Cutting tetraphenylethylene into fragments: lower bounds in the Hubbard model

The molecule is C₂₆H₂₀, with the SMILES c1ccc(C(=C(c2ccccc2)c2ccccc2)c2ccccc2)cc1. Its 26 carbons, numbered in that order, have one π orbital each, and the 29 bonds are 1–2–…–12, 13–14–15–16–17–18, 19–20–21–22–23–24, 25–26, 1–26, 4–25, 5–19, 6–13, 7–12, 13–18 and 19–24. The Hamiltonian is H = −t Σ hᵢⱼ + U Σ nᵢ↑nᵢ↓, where hᵢⱼ = Σσ (c†ᵢσ cⱼσ + h.c.) hops along a bond. Here t = 1 and U = 3, so energies are in units of t.

We bound E₀, the lowest energy of this finite lattice model with 26 π electrons, using interacting pieces of at most six atoms.

Bounds are rounded outwards (lower ones down, upper ones up), unless marked “about”. Gaps and percentages come from the printed numbers.

From above, the best determinant found, which breaks spin symmetry with |n↑ − n↓| up to 0.58, gives −17.080 and a matrix-product state of bond dimension 300 gives E₀ ≤ −20.028, with a hopping energy of −31.6. For a lower bound, put xᵢ = nᵢ − 1 and qᵢ = xᵢ²/2. Since Σxᵢ = 0, the on-site terms equal 3Σqᵢ. If H is cut into pieces, E₀ is at least the sum of their lowest eigenvalues, each taken over all electron numbers N and spins S (Anderson's bound).

Start with the connected triples. Each term is shared equally among those of the 38 pieces that contain it. Like pieces share a row.

piece | how many | N, S | energy ≥
−(1/2)(h₁₂ + h₂₃) + q₁ + q₂ + (3/4)q₃ | 8 | 3, 1/2 | −0.9389
−(1/2)(h₁₂ + h₁,₂₆) + q₁ + q₂ + q₂₆ | 4 | 3, 1/2 | −0.9101
−(1/2)h₂₃ − (1/3)h₃₄ + q₂ + (3/4)q₃ + (3/7)q₄ | 8 | 3, 1/2 | −0.8140
−(1/3)h₃₄ − (1/4)h₄₅ + (3/4)q₃ + (3/7)q₄ + (1/3)q₅ | 8 | 3, 1/2 | −0.5708
−(1/3)(h₃₄ + h₄,₂₅) + (3/4)(q₃ + q₂₅) + (3/7)q₄ | 4 | 3, 1/2 | −0.6300
−(1/4)(h₄₅ + h₅₆) + (3/7)q₄ + (1/3)(q₅ + q₆) | 4 | 3, 1/2 | −0.5137
−(1/4)(h₄₅ + h₅,₁₉) + (3/7)(q₄ + q₁₉) + (1/3)q₅ | 2 | 3, 1/2 | −0.5014

So E₀ ≥ −8×0.9389 − 4×0.9101 − 8×0.8140 − 8×0.5708 − 4×0.6300 − 4×0.5137 − 2×0.5014 = −27.8076. The pieces' ground states disagree: ⟨h₃₄⟩ is 1.04 in {2, 3, 4} but 1.45 in {3, 4, 5} (the symmetry-averaged trial state has 1.08), and ⟨q₄⟩ is 0.088 in {2, 3, 4} but 0.182 in {4, 5, 25} (the trial state has 0.162). Moving a little of a term to the piece where it contributes the higher energy raises the sum.

The next table tunes the shares, then adds a free-electron piece that spans the whole graph (its minimum is −Σ|one-electron levels|), and then lets overlapping pieces trade terms Sᵢ·Sⱼ, xᵢxⱼ and longer hops that cancel in the sum. A linking piece is a bond that those rings miss, with its neighbours if that makes at most six.

pieces | how many | atoms in each | equal | tuned | free piece | trades | gap/hopping energy | seconds
bonds | 29 | 2 | −41.75 | −41.70 | −31.00 | −31.00 | 35% | 0.9
stars (an atom and its neighbours) | 26 | 3–4 | −25.99 | −23.60 | −23.60 | −23.33 | 10% | 2.1
connected triples | 38 | 3 | −27.81 | −25.89 | −24.85 | −24.79 | 15% | 2.3
hexagons with linking pieces | 9 | 6 | −23.26 | −21.57 | −21.57 | −21.22 | 3.8% | 20
connected sets of four | 58 | 4 | −27.94 | −22.85 | −22.85 | −22.00 | 6.2% | 7.4
bonds with all their neighbours | 29 | 4–6 | −25.81 | −22.61 | −22.61 | −21.56 | 4.8% | 22

For the hexagons with linking pieces, the three steps remove 52%, 0% and 11% of the equal shares' gap. Without the free piece, the tuned bonds do worse than simply dropping U, which gives about −35.72.

Here is a whole certificate on the hexagons with linking pieces, with the shares from the column “tuned” rounded. One piece is left with no terms. Copies are images under the symmetries of H. A piece's slack is its mean in the symmetry-averaged trial state less its bound.

piece | copies | N, S | energy ≥ | slack
−(h₁₂ + h₁,₂₆ + h₂₃ + h₂₅,₂₆) − 0.35(h₃₄ + h₄,₂₅) + 3(q₁ + q₂ + q₂₆) + 2.7(q₃ + q₂₅) − 0.1q₄ | 4 | 6, 0 | −3.498 | 0.109
−0.65(h₃₄ + h₄,₂₅) − 0.8h₄₅ − 0.25h₅₆ − 0.2h₅,₁₉ + 0.3(q₃ + q₂₅) + 3.1q₄ + 1.45q₅ + 0.05q₆ | 4 | 6, 0 | −1.896 | 0.278

So E₀ ≥ −4×3.498 − 4×1.896 = −21.576. The slacks of all copies add up to 1.548, which is this certificate's gap, and 72% of that lies in the piece on {3, 4, 5, 6, 19, 25} and its images. The best entry in the table of all the cuts gives −21.22 ≤ E₀ ≤ −20.028.